Weighted Anderson clusters for the spin-(2, ½) Heisenberg cross-coupled ladder

Each cell n ∈ ℤ has spins aₙ and bₙ of lengths 2 and ½ (ħ = 1), and

H = Σₙ [aₙ·aₙ₊₁ + bₙ·bₙ₊₁ + aₙ·bₙ − aₙ·bₙ₊₁ − bₙ·aₙ₊₁].

Bound the ground-state energy per cell, e, by sharing each coupling among its copies in a finite cluster, equally and then optimally.

Gaps and percentage ranges come from the printed, rounded bounds, and the ranges are rounded outwards (lower ends down, upper ends up).

If the translates of K add up to H, then e is at least K's lowest level. All bounds are verified and rounded outwards. On the consecutive sites a₁, b₁, a₂, b₂ (written a₁…b₂), equal shares give

K = a₁·a₂ + b₁·b₂ + (1/2) (a₁·b₁ + a₂·b₂) − a₁·b₂ − b₁·a₂.

For total spin 0, with a₁ + b₁ of length 3/2 or 5/2, the matrix is [[−177/20, −4√6/5], [−4√6/5, −43/20]]. The lowest sectors of K begin at −(22 + √241)/4 ≈ −9.38104 for total spin 0 (2 multiplets), −8.555 for 1 (4), −6.900 for 2 (4) and −4.399 for 3 (4). So e ≥ −9.382.

On a₁…a₃, equal shares give

K = (1/2) (a₁·a₂ + a₂·a₃ + a₁·b₁ + a₂·b₂) + b₁·b₂ − a₁·b₂ − (1/2) (b₁·a₂ + b₂·a₃).

The lowest sectors of K begin at −5.700 for total spin 0 (4 multiplets), −7.079 for 1 (12), −8.4755 for 2 (17) and −7.105 for 3 (16). So e ≥ −8.476.

The lowest multiplet has ⟨a₁·a₂⟩ = −4.883 and ⟨a₂·a₃⟩ = −4.890; ⟨a₁·b₁⟩ = −1.31 and ⟨a₂·b₂⟩ = −1.20; ⟨b₁·a₂⟩ = 0.975 and ⟨b₂·a₃⟩ = 0.980. To first order, moving part of a positive coupling to a copy with a higher mean, or of a negative coupling to a copy with a lower mean, raises the level, though the joint optimum need not follow this for every copy. Optimizing and rounding gives

K = 0.5 a₁·a₂ + 0.5 a₂·a₃ + b₁·b₂ + 0.1 a₁·b₁ + 0.9 a₂·b₂ − a₁·b₂ + 0.4 b₁·a₂ − 1.4 b₂·a₃.

The lowest sectors of K begin at −6.877 for total spin 1, −8.4493 for 2, −8.433 for 3 and −6.335 for 4. So e ≥ −8.450. This cluster's −8.449 in the table below uses the shares before rounding.

Matrix-product states of bond dimension χ give e ≤ −7.833 (χ = 2), −7.981 (χ = 4), −8.060 (χ = 8), −8.077 (χ = 16), −8.083 (χ = 32) and −8.084 (χ = 48). For 7 of the 10 clusters tried, picked by their results, the table has the lower bound with equal shares, that level's total spin, and the bound with optimized shares. A gap is the distance to −8.084 as a fraction of |e| ≈ 8.084.

cluster | spins | states | equal shares | total spin | gap | optimized | gap | time
a₁…b₂ | 4 | 100 | −9.382 | 0 | 16% | −9.382 | 16% | 0.01 s
a₁…a₃ | 5 | 500 | −8.476 | 2 | 4.8% | −8.449 | 4.5% | 0.05 s
b₁…a₄ | 6 | 1000 | −8.407 | 5/2 | 4.0% | −8.381 | 3.7% | 0.1 s
b₁…b₄ | 7 | 2000 | −8.413 | 2 | 4.1% | −8.366 | 3.5% | 0.2 s
a₁…a₄ | 7 | 5000 | −8.454 | ½ | 4.6% | −8.360 | 3.4% | 0.5 s
a₁…b₄ | 8 | 10000 | −8.474 | 0 | 4.8% | −8.359 | 3.4% | 3 s
b₁…b₅ | 9 | 20000 | −8.405 | ½ | 4.0% | −8.312 | 2.8% | 5 s

So −8.312 ≤ e ≤ −8.084. The lower bound comes from the row b₁…b₅, whose shares are listed below. Optimized, b₁…a₄ already beats the −8.405 of nine spins with equal shares. On b₁…b₄ optimizing gains 0.047. With the rest kept equal, reweighting aₙ·aₙ₊₁, bₙ·bₙ₊₁ and aₙ·bₙ alone recovers 59% of the unrounded gain; aₙ·bₙ₊₁ and bₙ·aₙ₊₁ alone, 43% (separate gains need not add up).

On b₁…b₅, the rounded shares below, listed from left to right, prove e ≥ −8.312. At the optimum, some state of the lowest level gives all copies of a term one mean. The means are uncertified.

term | copies' means at equal shares | new shares | common mean at the optimum | trial state
aₙ·aₙ₊₁ | −5.02, −4.47, −5.09 | 0.37, 0.48, 0.15 | −4.772 | −4.618
bₙ·bₙ₊₁ | −0.35, −0.31, −0.32, −0.32 | 0.32, 0.22, 0.15, 0.31 | −0.320 | −0.299
aₙ·bₙ | −1.29, −1.21, −1.20, −1.36 | 0.25, 0.38, 0.39, −0.02 | −1.257 | −1.235
aₙ·bₙ₊₁ | 0.99, 0.97, 0.98 | 0.36, −0.9, −0.46 | 0.983 | 0.966
bₙ·aₙ₊₁ | 0.96, 0.97, 0.97, 0.99 | −0.45, −0.85, 0.04, 0.26 | 0.980 | 0.966

The classical energy is −7.25, so fluctuations deepen it by 11.5 to 14.7%. Linear spin-wave theory gives −8.0465, above [−8.312, −8.084].

With coupling J on aₙ·bₙ₊₁ and bₙ·aₙ₊₁, the cluster a₁…a₃ has these rounded best shares. The upper bounds use χ ≤ 16.

J | equal-share bound | shares of aₙ·aₙ₊₁ | aₙ·bₙ | bₙ·aₙ₊₁ | e ≥ | e ≤
−0.25 | −7.004 | 0.5, 0.5 | 0.2, 0.8 | 0.5, −0.75 | −6.975 | −6.639
−0.5 | −7.492 | 0.5, 0.5 | 0.15, 0.85 | 0.45, −0.95 | −7.463 | −7.115
−1.5 | −9.466 | 0.5, 0.5 | 0.1, 0.9 | 0.4, −1.9 | −9.443 | −9.046
−2 | −10.460 | 0.5, 0.5 | 0.1, 0.9 | 0.4, −2.4 | −10.438 | −10.020